Bounding an observable with 2-RDM conditions: 6 electrons in 6 orbitals of the molecule CCB1CO1 with its C2–B bond stretched to 1.80 Å

The molecule C₃H₇BO (SMILES CCB1CO1, with its heavy atoms numbered from the left), with its C2–B bond stretched from 1.57 to 1.80 Å. Bond lengths in Å: B–C4 1.51. We keep 6 electrons in 6 localized RHF/6-31G orbitals, and freeze the other 32. Filled in the mean field: 1 = σ(B–C4), 2 = p(O), 3 = σ(C2–B). Empty: 4 = σ*(C2–B), 5 = p(B), 6 = σ*(B–C4).

H = Σ h_pq E_pq + ½ Σ (pq|rs)(E_pq E_rs − δ_qr E_ps), where E_pq = a_p†a_q + b_p†b_q, and a and b annihilate up and down electrons. Our bounds are for this finite model, defined by these rounded integrals, with h_pq = h_qp, (pq|rs) = (qp|rs) = (rs|pq) and all others zero. Repulsion integrals under 8 were replaced by their mean field. All energies are in millihartree.
h11 = −2480, h22 = −2373, h33 = −2260, h44 = −1643, h55 = −2006, h66 = −1742, h13 = −47, h14 = −32, h16 = −114, h25 = −4, h34 = 217, h36 = −22, h46 = 69
(11|11) = 629, (11|22) = 326, (11|33) = 298, (11|44) = 312, (11|55) = 390, (11|66) = 556, (22|22) = 685, (22|33) = 252, (22|44) = 269, (22|55) = 397, (22|66) = 337, (33|33) = 587, (33|44) = 553, (33|55) = 390, (33|66) = 343, (44|44) = 562, (44|55) = 395, (44|66) = 355, (55|55) = 479, (55|66) = 417, (66|66) = 543
(13|13) = 8, (14|14) = 13, (15|15) = 22, (16|16) = 130, (25|25) = 74, (34|34) = 139, (35|35) = 33, (36|36) = 21, (45|45) = 32, (46|46) = 22, (56|56) = 28
(11|14) = 26, (11|16) = −45, (11|25) = 26, (11|34) = −69, (11|36) = 33, (11|46) = −20, (22|14) = 20, (22|16) = 11, (22|25) = −128, (22|34) = −51, (22|46) = 23, (33|14) = −23, (33|16) = 73, (33|25) = 49, (33|34) = 23, (33|36) = −28, (33|46) = 16, (44|14) = −19, (44|16) = 73, (44|25) = 45, (44|34) = 32, (44|36) = −23, (44|46) = 18, (55|13) = 12, (55|16) = 72, (55|25) = 30, (55|34) = −87, (55|46) = 13, (66|14) = 18, (66|16) = −12, (66|25) = 31, (66|34) = −81, (66|36) = 19
(12|15) = 8, (12|56) = 9, (13|16) = 16, (13|34) = −12, (13|36) = 9, (13|46) = −8, (14|16) = −19, (14|46) = 9, (15|26) = 8, (15|35) = 16, (15|45) = −14, (15|56) = 23, (16|25) = 24, (16|34) = −24, (16|46) = 10, (23|35) = 9, (23|45) = −9, (24|35) = −8, (24|45) = 8, (25|34) = −15, (26|56) = 9, (34|46) = −9, (35|45) = −31, (35|56) = 15, (36|46) = −19, (45|56) = −13

We want two-sided bounds on A = s2, the probability that p(O) is singly occupied, in the lowest singlet. Which conditions matter for it? The variational 2-RDM (two-electron reduced density matrix) lower bound, or bootstrap, is a semidefinite program. Its unknowns are the one- and two-body moments (expectation values), and it minimizes ⟨H⟩ under conditions that the true state meets. The moments that it finds, the minimizer, need not be those of any state. They can be taken real, and averaged over spin rotations and the changes of orbitals' signs that leave H unchanged. We start with the sum rules ⟨N⟩ = 6, ⟨E_pq N⟩ = 6⟨E_pq⟩ and ⟨S²⟩ = 0, and with ⟨O†O⟩ ≥ 0 for every O that removes two electrons (the P condition), adds two (Q) or moves one (G). To bound A, we minimize ⟨A⟩ or ⟨−A⟩ instead, with the ceiling ⟨H⟩ ≤ −8871.94, which is just above the energy of CISD (up to two electrons moved from 222000). We build several such CI states with the help of the exact eigenvector, and pick one with a small error. At each step we try further conditions, going on to larger ones, up to a limit, if none gains much. We shortlist them by their results, and from that list keep the cheapest that narrows the range at least nine tenths as much as the best. Tables also give the gain in the energy bound.

For orbital 1, say, α1 = a1†a1, β1 = b1†b1, α1′ = 1 − α1, n1 = E11, m1 = 2 − n1, S1 is its spin, and z1, s1 and d1 project on zero, single and double occupation. A configuration lists the number of electrons in each orbital. We compare with a trial state, here the lowest singlet eigenvector, at −8872.665. Its main configurations, with their weights rounded down, are 222000 97.3%, 220200 1.0%, 022002 0.67%, 202020 0.42%, 212010 0.09%, 112011 0.09%. Numbers are computed in floating point unless they are called proved. Proved bounds are rounded outwards. Unproved energies and gains can be off by 1 in their last digit, as we round them so that they add up. Working uses the printed numbers, an expectation value given without working uses the unrounded moments, and a 0 may be a small number rounded.

The trial state has ⟨A⟩ = 0.00250. Adding λA to H, made Hermitian, would change its energy by λ⟨A⟩ − ½χλ² to second order, with χ = 0.00758 per hartree. So actual states with a small extra energy g can shift ⟨A⟩ by about √(2χg). P, Q and G bound the energy by −8876.097, which is g = 4.157 below the ceiling, and that suggests a range of ±0.00794. Diagonalizing H + λA for all λ shows that actual singlet states within that g shift it by −0.00250 and +0.01629 at most.

Step 1. The range is 0.00000 to 0.02450, a width of 0.02450. We always look at the end that is further from the trial state's value. Here that is the upper end, the minimizer of ⟨−A⟩. We show a few of the moments, rounded, in units of 10⁻⁴. We mostly pick ones that differ a lot from the trial state's, or that A or a test below depends on.
moment | meaning | trial state | minimizer
m2 | holes in p(O) | 112 | 379
n5 | electrons in p(B) | 138 | 408
s2 | p(O) singly occupied | 25 | 245
z3 | σ(C2–B) empty | 114 | 140
S2·S3 | spin correlation of p(O) and σ(C2–B) | −4 | −19
E52 | an electron from p(O) to p(B) | 405 | 1367
E51E53 | electrons from σ(B–C4) to p(B) and from σ(C2–B) to p(B) | −313 | −938
Against the trial state, the minimizer changes the terms of H that move no electrons by +19.07. Among the others, it saves most on moving an electron from p(O) to p(B) (−3.09), then two electrons from σ(B–C4) and p(O) to p(B) and σ*(B–C4) (−2.17), then a pair from p(O) to p(B) (−2.06).
With K = n4 + n5 + n6 electrons excited, ⟨K(K − 1)⟩/⟨K⟩ would be 1 for double excitations alone. It is 1.02 in the trial state and 1.74 in the minimizer, whose excitations come in larger bunches.

In the first two steps we search separately for broken equations ⟨[H, E_pq]⟩ = 0, and may reserve a numbered test for one of them, even if other kinds of test promise more. To find the other numbered tests, we scan thousands of simple inequalities at the minimizer, and pick a few that it breaks, favouring short ones with a large estimated gain.

(1) An eigenstate's energy doesn't change to first order when p(B) is rotated into p(O), so ⟨[H, E25]⟩ = 0. We write out the commutator's largest terms, with the moments as plain numbers, and add the others last.
⟨[H, E25]⟩ = ⟨−576 E52 − 158 E52² − 61 E61E52 − 127 m2 + 79 m2n5 + 316 S2·S5 + 89 m3 + …⟩ = −576(0.1367) − 158(−0.1586) − 61(−0.0859) − 127(0.0379) + 79(0.0572) + 316(−0.0105) + 89(0.0291) + (−0.72) ≈ −50.18, which is impossible.

(2) An odd number of electrons in p(O) leaves a net spin. With Y = m2 − 1 and T = S2 + 2 S3, Y + 2Tz is odd, so its square is at least 1, and averaging over rotations gives 3Y² + 4T² ≥ 3.
⟨Y²⟩ = ⟨1 − m2 + 2 z2⟩ = 10000 − 379 + 2(67) = 9755
⟨T²⟩ = ⟨¾ s2 + 3 s3 + 4 S2·S3⟩ = ¾(245) + 3(10) + 4(−19) ≈ 138
⟨3Y² + 4T² − 3⟩ = 3(9755) + 4(138) − 30000 = −183, which is impossible. The trial state gives 129.

Erdahl's T2 condition is ⟨O†O + OO†⟩ ≥ 0 for any sum O of products of a creator followed by two annihilators. The three-body terms cancel.
(3) This tests the amplitude for moving two electrons from σ(B–C4) and σ(C2–B) to p(B) with the T2 operators u = b3†a3b5, v = b1†a1b5 and w = a5†a1a3, writing (u,v) for ⟨u†v + vu†⟩.
(u,u) = ⟨α3β3′β5 + α3′β3β5′⟩ = ⟨½ m3 − z3 − ⅔ S3·S5⟩ = ½(291) − 140 − ⅔(4) ≈ 2.8
(v,v) = ⟨α1β1′β5 + α1′β1β5′⟩ = ⟨½ m1 − z1 − ⅔ S1·S5⟩ = ½(224) − 98 − ⅔(7) ≈ 9.3
(w,w) = ⟨α1α3α5′ + α1′α3′α5⟩ = ⟨1 − ½ m1 − ½ m3 − ½ n5 + ¼ m1m3 + ¼ m1n5 + ¼ m3n5 + ⅓ S1·S3 − ⅓ S1·S5 − ⅓ S3·S5⟩ = 10000 − ½(224) − ½(291) − ½(408) + ¼(208) + ¼(190) + ¼(269) + ⅓(2) − ⅓(7) − ⅓(4) ≈ 9702
(u,v) = ⟨−a1†b3†b1a3⟩ = ⟨⅔ S1·S3⟩ = ⅔(2) ≈ 1.3
(u,w) = ⟨−a5†b5†b3a1⟩ = ⟨−½ E51E53⟩ = −½(−938) = 469
(v,w) = ⟨a5†b5†b1a3⟩ = ⟨½ E51E53⟩ = ½(−938) = −469
For O = 16u − 13v − w, (O,O) = 256(2.8) + 169(9.3) + 9702 − 416(1.3) − 32(469) + 26(−469) ≈ −15752, which is impossible. The trial state gives 5242.

T1 is like T2, but for products of three annihilators. T2′ extends T2 by letting each of its two squares add its own single annihilators, on any of the same orbitals, to O. Braces limit O to some orbitals. Three sets in braces give the orbitals for each of O's three factors. We can ask that a few orbitals have a positive reduced density matrix, with only the electron numbers and spins that the other orbitals can complete. Its higher moments are new unknowns, shared with any other condition on those orbitals. The Brillouin conditions are ⟨[H, E_pq]⟩ = 0, which holds in any eigenstate.
A condition's cost is its number of Lagrange multipliers: one for an equation or inequality, and r(r + 1)/2 for each spin block with r rows, which makes 2034 for P, Q and G.
To search for good orbitals for a type of condition, we estimate the gains of many choices for the end that we look at, solve with up to three of the most promising, and list the best for that end. Other candidates may just take the orbitals of a numbered test. In all we solve with 13 conditions, and list 9.
condition | cost | energy gain | least ⟨A⟩ | greatest ⟨A⟩ | width
(1) alone | 1 | 0.000 | 0.00005 | 0.02129 | 0.02124
density matrix of {2,3} | 15 | 0.047 | 0.00000 | 0.02426 | 0.02426
Brillouin conditions | 15 | 0.000 | 0.00008 | 0.02127 | 0.02119
T2′ on {2}†{3}{4} | 37 | 0.006 | 0.00000 | 0.02394 | 0.02394
T1 on {2,3,5} | 37 | 0.002 | 0.00000 | 0.02363 | 0.02363
density matrix of {1,3,4} | 105 | 0.767 | 0.00000 | 0.02027 | 0.02027
density matrix of {1,3,5} | 105 | 0.407 | 0.00000 | 0.02145 | 0.02145
(3) for every choice of orbitals | 120 | 0.251 | 0.00000 | 0.02207 | 0.02207
T2 on {1,3}†{1,3}{4,6} | 172 | 0.456 | 0.00000 | 0.02175 | 0.02175
The Brillouin conditions close 0% of the energy gap, and 14% of the range. We keep the density matrix of {1,3,4}.

Step 2. We look at the upper end, the minimizer of ⟨−A⟩.
moment | meaning | trial state | minimizer
m2 | holes in p(O) | 112 | 334
n5 | electrons in p(B) | 138 | 366
s2 | p(O) singly occupied | 25 | 203
z3 | σ(C2–B) empty | 114 | 131
E52 | an electron from p(O) to p(B) | 405 | 1278
⟨K(K − 1)⟩/⟨K⟩ is 1.59, against 1.02 in the trial state.

(4) The spin of σ(C2–B) can't pair fully with σ(B–C4) and p(O) at once. They have spin j ≤ 1, and its product with a spin ½ is at least −(j + 1)/2. So S3·(S1 + S2) ≥ −s3.
⟨s3 + S1·S3 + S2·S3⟩ = 26 + (−4) + (−32) = −10, which is impossible. The trial state gives 8.3.

(5) W = S2·S3 − S3·S6 vanishes unless σ(C2–B) has an unpaired electron. If only orbital 2 has one too, W ≥ −¾, and if only 6 has, W ≥ −¼. If both have, W is 0 in the quartet and ±½√3 in the doublets. So, rounding down, W ≥ −⅞ s3.
⟨⅞ s3 + S2·S3 − S3·S6⟩ = ⅞(26) + (−32) − 12 = −21.25, which is impossible. The trial state gives 10.4.

Doublet or quartet limits O to that spin.
We solve with 16 conditions, and list 8.
condition | cost | energy gain | least ⟨A⟩ | greatest ⟨A⟩ | width
(4) alone | 1 | 0.000 | 0.00000 | 0.02003 | 0.02003
Brillouin conditions | 15 | 0.001 | 0.00011 | 0.01738 | 0.01727
T1 on {2,3,5} | 37 | 0.000 | 0.00000 | 0.01958 | 0.01958
(4) for every choice of orbitals | 60 | 0.000 | 0.00000 | 0.02001 | 0.02001
density matrix of {3,4,5} | 105 | 0.186 | 0.00000 | 0.01831 | 0.01831
quartet T2 on {1,2,3,4,6}†{2,4}{3,4} | 120 | 0.185 | 0.00000 | 0.01808 | 0.01808
(5) for every choice of orbitals | 120 | 0.003 | 0.00000 | 0.01980 | 0.01980
T2 on {2,3,5}†{3,4}{3,5} | 276 | 0.294 | 0.00000 | 0.01898 | 0.01898
We keep the Brillouin conditions.

Step 3. We look at the upper end, the minimizer of ⟨−A⟩.
moment | meaning | trial state | minimizer
m2 | holes in p(O) | 112 | 290
n5 | electrons in p(B) | 138 | 318
s2 | p(O) singly occupied | 25 | 174
S2·S3 | spin correlation of p(O) and σ(C2–B) | −4 | −42
E51E62 | electrons from σ(B–C4) to p(B) and from p(O) to σ*(B–C4) | −18 | −361
⟨K(K − 1)⟩/⟨K⟩ is 1.89, against 1.02 in the trial state.

(6) This tests the amplitude for moving two electrons from p(O) to σ(B–C4) and σ(C2–B) with the T2 operators u = b3†a2a3 and v = b2†a1a3.
(u,u) = ⟨α2α3β3′ + α2′α3′β3⟩ = ⟨½ m3 − z3 + ⅔ S2·S3⟩ = ½(295) − 133 + ⅔(−42) = −13.5, which is already impossible
(v,v) = ⟨α1β2′α3 + α1′β2α3′⟩ = ⟨½ m2 − ¼ m1m2 + ¼ m1m3 − ¼ m2m3 + ⅓ S1·S2 + ⅓ S1·S3 + ⅓ S2·S3⟩ = ½(290) − ¼(130) + ¼(120) − ¼(217) + ⅓(−8) + ⅓(−4) + ⅓(−42) ≈ 70
(u,v) = ⟨−a1†b3†b2a2⟩ = ⟨−½ E12E32⟩ = −½(58) = −29
For O = 3u + v, (O,O) = 9(−13.5) + 70 + 6(−29) = −225.5, which is impossible. The trial state gives 36.

(7) An odd number of electrons in p(O) leaves a net spin. With Y = m2 − 1 and T = 2 S1 + S2 + 2 S3, Y + 2Tz is odd, so 3Y² + 4T² ≥ 3.
⟨Y²⟩ = ⟨1 − m2 + 2 z2⟩ = 10000 − 290 + 2(58) = 9826
⟨T²⟩ = ⟨3 s1 + ¾ s2 + 3 s3 + 4 S1·S2 + 8 S1·S3 + 4 S2·S3⟩ = 3(20) + ¾(174) + 3(30) + 4(−8) + 8(−4) + 4(−42) = 48.5
⟨3Y² + 4T² − 3⟩ = 3(9826) + 4(48.5) − 30000 = −328, which is impossible. The trial state gives 171.

A triangle inequality says that the probabilities of an occupation pattern on three spin orbitals and of its opposite have a nonnegative sum.
We solve with 15 conditions, and list 8.
condition | cost | energy gain | least ⟨A⟩ | greatest ⟨A⟩ | width
(6) alone | 1 | 0.084 | 0.00011 | 0.01614 | 0.01603
T2 on {2,3}†{3}{1,2} | 46 | 0.087 | 0.00011 | 0.01614 | 0.01603
(7) for every choice of orbitals | 60 | 0.000 | 0.00011 | 0.01656 | 0.01645
doublet T2 on {1,2,3,5,6}†{6}{1,5,6} | 325 | 0.215 | 0.00012 | 0.01580 | 0.01568
T2′ on {2,3}†{1,2}{3,6} | 336 | 0.118 | 0.00011 | 0.01533 | 0.01522
T2 on {2,3,5}†{1,2}{3,6} | 378 | 0.144 | 0.00011 | 0.01509 | 0.01498
quartet T2 on {2,3,4}†{1,2,4}{2,3,4,6} | 378 | 0.360 | 0.00013 | 0.01338 | 0.01325
all triangle inequalities | 440 | 0.003 | 0.00011 | 0.01621 | 0.01610
We keep quartet T2 on {2,3,4}†{1,2,4}{2,3,4,6}.

Step 4. We look at the upper end, the minimizer of ⟨−A⟩.
moment | meaning | trial state | minimizer
n5 | electrons in p(B) | 138 | 299
s2 | p(O) singly occupied | 25 | 134
m3n5 | holes in σ(C2–B) times electrons in p(B) | 42 | 201
S1·S5 | spin correlation of σ(B–C4) and p(B) | 2 | 11
E51E62 | electrons from σ(B–C4) to p(B) and from p(O) to σ*(B–C4) | −18 | −311
⟨K(K − 1)⟩/⟨K⟩ is 1.51, against 1.02 in the trial state.

(8) The spin of p(B) can couple to σ(B–C4) only while that holds one electron, and S1·S5 is −¾ in a singlet and ¼ in a triplet. So S1·S5 ≤ ¼ s1.
⟨¼ s1 − S1·S5⟩ = ¼(26) − 11 = −4.5, which is impossible. The trial state gives 2.8.

(9) An odd number of electrons in σ(C2–B), σ*(C2–B) and p(B) leaves a net spin. With Y = m3 − n4 − n5 + 1 and T = S3 + S4 + S5, Y + 2Tz is odd, so 3Y² + 4T² ≥ 3.
⟨Y²⟩ = ⟨1 + 3 m3 − n4 − n5 + 2 z3 + 2 d4 + 2 d5 − 2 m3n4 − 2 m3n5 + 2 n4n5⟩ = 10000 + 3(287) − 260 − 299 + 2(130) + 2(115) + 2(91) − 2(491) − 2(201) + 2(115) = 9820
⟨T²⟩ = ⟨¾ s3 + ¾ s4 + ¾ s5 + 2 S3·S4 + 2 S3·S5 + 2 S4·S5⟩ = ¾(27) + ¾(29) + ¾(117) + 2(−2) + 2(−12) + 2(−13) ≈ 76
⟨3Y² + 4T² − 3⟩ = 3(9820) + 4(76) − 30000 = −236, which is impossible. The trial state gives 33.

We solve with 22 conditions, and list 10. From a long list like this one we also drop some at random, but never the best of all for that end.
condition | cost | energy gain | least ⟨A⟩ | greatest ⟨A⟩ | width
(9) alone | 1 | 0.038 | 0.00014 | 0.01309 | 0.01295
(8) alone | 1 | 0.005 | 0.00013 | 0.01333 | 0.01320
(8) for every choice of orbitals | 30 | 0.006 | 0.00014 | 0.01333 | 0.01319
density matrix of {3,4,5} | 105 | 0.110 | 0.00014 | 0.01235 | 0.01221
T1 on {4,5}{2,3,4}{2,3,5} | 181 | 0.322 | 0.00014 | 0.01211 | 0.01197
T1 on {2,3,4,5} | 220 | 0.331 | 0.00014 | 0.01204 | 0.01190
T2 on {1,2,3,5}†{1,6}{1,5,6} | 606 | 0.386 | 0.00015 | 0.01198 | 0.01183
density matrix of {2,3,4,5} | 860 | 0.574 | 0.00023 | 0.01127 | 0.01104
T1 on {1,2,3,4,5} | 875 | 0.769 | 0.00018 | 0.01073 | 0.01055
quartet T2 on {1,3,4,5,6}†{1,3,5,6}{2,3,5,6} | 1275 | 0.867 | 0.00020 | 0.01039 | 0.01019
We keep quartet T2 on {1,3,4,5,6}†{1,3,5,6}{2,3,5,6}.

Step 5. We look at the upper end, the minimizer of ⟨−A⟩.
moment | meaning | trial state | minimizer
m2 | holes in p(O) | 112 | 216
n5 | electrons in p(B) | 138 | 257
s2 | p(O) singly occupied | 25 | 104
E42E53 | electrons from p(O) to σ*(C2–B) and from σ(C2–B) to p(B) | 191 | 601
E61E52 | electrons from σ(B–C4) to σ*(B–C4) and from p(O) to p(B) | −517 | −784
⟨K(K − 1)⟩/⟨K⟩ is 1.34, against 1.02 in the trial state.

Three-positivity is ⟨O†O⟩ ≥ 0 for every O with terms of degree one and three, with the three-body moments as new unknowns.
We solve with 20 conditions, and list 10.
condition | cost | energy gain | least ⟨A⟩ | greatest ⟨A⟩ | width
density matrix of {3,4,5} | 105 | 0.113 | 0.00021 | 0.00977 | 0.00956
density matrices of {1,3,6} and {3,4,5} | 210 | 0.358 | 0.00022 | 0.00959 | 0.00937
T1 on {3,4,5}{3,4,6}{1,3,5,6} | 650 | 0.259 | 0.00023 | 0.00958 | 0.00935
density matrix of {1,3,4,5} | 860 | 0.520 | 0.00025 | 0.00844 | 0.00819
T1 on {1,3,4,5,6} | 875 | 0.560 | 0.00026 | 0.00901 | 0.00875
three-positivity on {3,4,5} | 1094 | 0.094 | 0.00020 | 0.00988 | 0.00968
density matrices of {1,2,3,5} and {1,3,4,5} | 1720 | 0.651 | 0.00030 | 0.00821 | 0.00791
quartet T2 on {1,2,3,4,5,6}†{1,3,4,5}{2,3,4,5} | 1830 | 0.452 | 0.00039 | 0.00902 | 0.00863
all of T1 | 2695 | 0.993 | 0.00039 | 0.00742 | 0.00703
T2 on {1,2,3,4,5,6}†{2,3,4,5}{2,3,4,5} | 5322 | 0.311 | 0.00032 | 0.00939 | 0.00907
We keep all of T1.

For comparison, we add whole conditions to P, Q and G in place of ours.
condition | cost | energy gap | width | width with the Brillouin conditions too
all of T1 | 2695 | 0.459 | 0.00962 | 0.00717
all of T2′ | 30201 | 0.029 | 0.00706 | 0.00496

For the conditions that we kept, the Lagrange multipliers write A and −A as constants plus terms with nonnegative expectation values (sum-of-squares certificates, too long to print). Rounding them and the trial state, checking in exact arithmetic and rounding the result outwards proves 0.00038 ≤ ⟨A⟩ ≤ 0.00743.